Casimir bounds for Cr₉ as a pair of 4-rings joined through a linking site

All 9 sites are Cr³⁺ (s = 3/2). H = Σ J Sᵢ·Sⱼ over 10 bonds (model values, cm⁻¹):
J = 16 on 1–2, 1–4, 2–3, 3–4, 5–6, 5–8, 6–7, 7–8
J = 8 on 1–9, 5–9
Bound E₀, the lowest of its 262,144 energies, by splitting H into solvable pieces.

Bounds are rounded outwards (lower ones down, upper ones up). Gaps, the slack and its shares come from the printed numbers.

If H is a sum of pieces, E₀ is at least the sum of their lowest eigenvalues. S(A) sums the spins on the sites A, so S(A)² = Σ s(s+1) + 2Σ Sᵢ·Sⱼ. Two such spins of sizes a and b, coupled to c (written a ⊗ b → c), have S(A)·S(B) = [c(c+1) − a(a+1) − b(b+1)]/2. Images are under the 8 symmetries generated by (6 8), (2 4) and (1 5)(2 6)(3 7)(4 8).

Minimizing each bond, E₀ ≥ −8×16×(3/2)×(3/2 + 1) − 2×8×(3/2)×(3/2 + 1) = −540. That would need S₁·S(2,4,9) = −3×3.75 = −11.25, below its minimum −8.25.

A star is a site with some of its neighbours. A linear program shares the couplings among stars:
  8 S₁·S(2,4,9) ≥ −8×(3/2)×(9/2 + 1) = −66; likewise S₅·S(6,8,9)
  8 S₁·S(2,4) ≥ −8×(3/2)×(3 + 1) = −48; likewise S₅·S(6,8)
  16 S₃·S(2,4) ≥ −16×(3/2)×(3 + 1) = −96; likewise S₇·S(6,8)
Pairs in several pieces get their full J: 2×8 = 16 on 1–2 (and pairs equivalent by symmetry). So E₀ ≥ −2×66 − 2×48 − 2×96 = −420. Bicliques such as S(1,3)·S(2,4) gain nothing.

Any state's mean energy bounds E₀ from above. A collinear state with 2, 4, 6, 8, 9 down satisfies every bond and gives −8×36 − 2×18 = −324. In a coupled state Sᵢ acts as gᵢS(A) (projection theorem), with g = 1 at first. Joining A to B adds the energy K times the product S(A)·S(B), where K = Σ J gᵢgⱼ over the bonds between them:
  Align S(2,4) to 3: g = 1/2.
  Align S(5,7) to 3: g = 1/2.
  Align S(6,8) to 3: g = 1/2.
  S(2,4) with S₃, 3 ⊗ 3/2 → 3/2: product (3.75 − 12 − 3.75)/2 = −6, K = 2×16×(1/2) = 16, energy −96; g scales by (12 − 6)/3.75 = 8/5 and −3/5.
  S(2,3,4) with S₉, 3/2 ⊗ 3/2 → 3: product (12 − 3.75 − 3.75)/2 = 2.25, K = 0, energy 0; g scales by 1/2 and 1/2.
  S₁ with S(2,3,4,9), 3/2 ⊗ 3 → 3/2: product (3.75 − 3.75 − 12)/2 = −6, K = 2×16×(2/5) + 8×(1/2) = 16.8, energy −100.8; g scales by (3.75 − 6)/3.75 = −3/5 and 8/5.
  S(1,2,3,4,9) with S(6,8), 3/2 ⊗ 3 → 9/2: product (24.75 − 3.75 − 12)/2 = 4.5, K = 0, energy 0; g scales by (3.75 + 4.5)/24.75 = 1/3 and 2/3.
  S(1,2,3,4,6,8,9) with S(5,7), 9/2 ⊗ 3 → 3/2: product (3.75 − 24.75 − 12)/2 = −16.5, K = 4×16×(1/3)×(1/2) + 8×(4/15)×(1/2) = 176/15, energy −193.6.
So E₀ ≤ −96 − 100.8 − 193.6 = −390.4, with S = 3/2.

method | certified E₀ | relative gap to −406.78
10 bonds | ≥ −540.00 | 33%
+ 15 stars | ≥ −420.00 | 3.2%
+ 2 bicliques | ≥ −420.00 | 3.2%
+ mixtures of S(A)², S(B)², S(A)·S(B) (0.1 s) | ≥ −420.00 | 3.2%
SDP, ⟨O†O⟩ ≥ 0 for O linear in the spins (13 moments, <0.1 s) | ≥ −540.01 | 33%
SDP, O quadratic (181 moments, 0.1 s) | ≥ −407.72 | 0.23%
collinear | ≤ −324.00 | 20%
coupled | ≤ −390.40 | 4.0%
matrix-product state (27 multiplets kept, S = 3/2, 0.8 s) | ≤ −406.78 | 0

Uncertified ⟨Sᵢ·Sⱼ⟩, averaged over images, in the matrix-product state (coupled state in brackets): −2.84 (−2.58) on 1–2, −2.19 (−2.60) on 1–9, −2.97 (−2.88) on 2–3. The last split's slack, −406.78 + 420 = 13.22, divides among its pieces by how far their means in that state (from unrounded correlations) exceed their minima:
piece | mean | minimum | share with images
8 S₁·S(2,4,9) | −63.0 | −66 | 45%
8 S₁·S(2,4) | −45.45 | −48 | 39%
16 S₃·S(2,4) | −94.93 | −96 | 16%